Is there a gap in a qutrit chain with the moves 02 ↔ 22 and 10 ↔ 20?

Each site of an infinite chain has the states |0⟩, |1⟩, |2⟩, and H = Σhᵢ, where hᵢ acts on 2 consecutive sites as P₁ + P₂ + 2P₃, with orthogonal projectors on
P₁: 3|02⟩ − 2|22⟩
P₂: |10⟩ − 2|20⟩
P₃: |21⟩
Bound Δ, the infimum of the positive spectrum over all finite defects and domain walls between zero-energy states.

All bounds are rounded outwards (lower ones down, upper ones up). The percentage width comes from the printed bounds, as does the percentage after “at least”, which is rounded down.

Up to period 3, the repeating patterns on which no term acts are 0 and 1.

Upper bounds. H maps a finite defect in such patterns only to other shapes and positions of it, and any positive level among these is at least Δ. A search of hundreds of defects for low levels gave these examples:
- …111 21211 000… and …111 21212 000… form a closed class, which stays in place. On it 5H = [[21,−2], [−2,24]]. Here the lowest level is 4.
- …111 2 111… cannot move. On it H = 2.
- …111 000… and …111 2 000… form a closed class, which stays in place. On it 5H = [[1,−2], [−2,4]]. Here there is 1 zero mode, and the next level is 1.
- …111 01 000… reaches more than 1000 shapes. Keeping 3, 10, 40, 200, 1000 of them, always adding the narrowest neighbour (widths up to 2, 3, 5, 6, 8), and minimizing ⟨H²⟩/⟨H⟩, which ignores zero modes, gives Δ ≤ 0.871, 0.0695, 0.067323, 0.067322, 0.067322.

On 3 sites, h₁+h₂ splits the strings on which it acts into connected classes:
002 022 102 122 202 222: [[45,−30,0,0,0,0], [−30,65,0,0,0,−30], [0,0,58,−30,−26,0], [0,0,−30,20,0,0], [0,0,−26,0,97,−30], [0,−30,0,0,−30,40]]/65, characteristic polynomial x(x − 1)(10985x⁴ − 43940x³ + 54925x² − 21970x + 1764), eigenvalues 0, 0.106, 0.552, 1, 1.45, …
010 020 210 220: [[13,−26,0,0], [−26,97,0,−30], [0,0,143,−26], [0,−30,−26,72]]/65, characteristic polynomial 325x⁴ − 1625x³ + 2535x² − 1235x + 72, eigenvalues 0.0672, 0.780, 1.79, 2.36
021 221: [[35,−6], [−6,30]]/13, eigenvalues 2, 3
100 200 (and 2 more with this spectrum): [[1,−2], [−2,4]]/5, eigenvalues 0, 1
121 (and 2 more with this spectrum): 2

Lower bounds. Let εₘ be the least nonzero level of m consecutive terms with open ends. Terms more than 1 apart commute, so their products are ≥ 0, and ‖h‖ ≤ 2. Squaring the block and adding its translates, as Knabe did, then gives Δ ≥ (mεₘ − 2)/(m − 1), which no length below makes positive. More flexibly, a semidefinite program makes Σᵢⱼhᵢhⱼ/(m − |i − j|) − γΣhᵢ/m + Y⊗1 − 1⊗Y ≥ 0 on the block, where Y acts on the excited states of m − 1 terms, within each class of strings that they connect. Over all translates Y cancels and only distant products are missing, so H² ≥ γH and Δ ≥ γ.
m | largest matrix | εₘ ≥ | in the class of | unknowns in Y | γ | seconds
2 | 6 | 0.0671 | 010 | 3 | fails (≈ −0.81) | 0.02
3 | 18 | 0.00236 | 0002 | 34 | fails (≈ −0.14) | 0.05
4 | 54 | 0.00253 | 00002 | 314 | 0.067300 | 0.4
5 | 162 | 0.00253 | 000002 | 2632 | 0.067311 | 9

What mattered at m = 4. Each version of that inequality is limited by a worst block state (uncertified), whose products at distance 0, 1, … add up to about the best γ, in units of its energy. With Y = 0 it has 1, 22, 52, 25% of its energy on successive terms, whereas Y forces equal shares.
version | % of its energy in the leading parts of h | products by distance | γ
Y = 0 | P₁: 62, P₂: 37, P₃: 1 | 1.005, −1.371, 0.066, 0.003 | none
no products beyond distance 1 | P₁: 60, P₂: 39, P₃: 1 | 1.010, −1.063 | none
full | P₂: 51, P₁: 47, P₃: 2 | 1.0228, −0.9578, 0.0019, 0.0004 | 0.067300

So 0.067311 ≤ Δ ≤ 0.067322, a width of 0.016% of the upper bound. The level ε₅ ≤ 0.00254, with ≈0, 1, 23, 53, 23% of its energy on successive terms, lies at least 96% below Δ: the ends put it inside the bulk gap.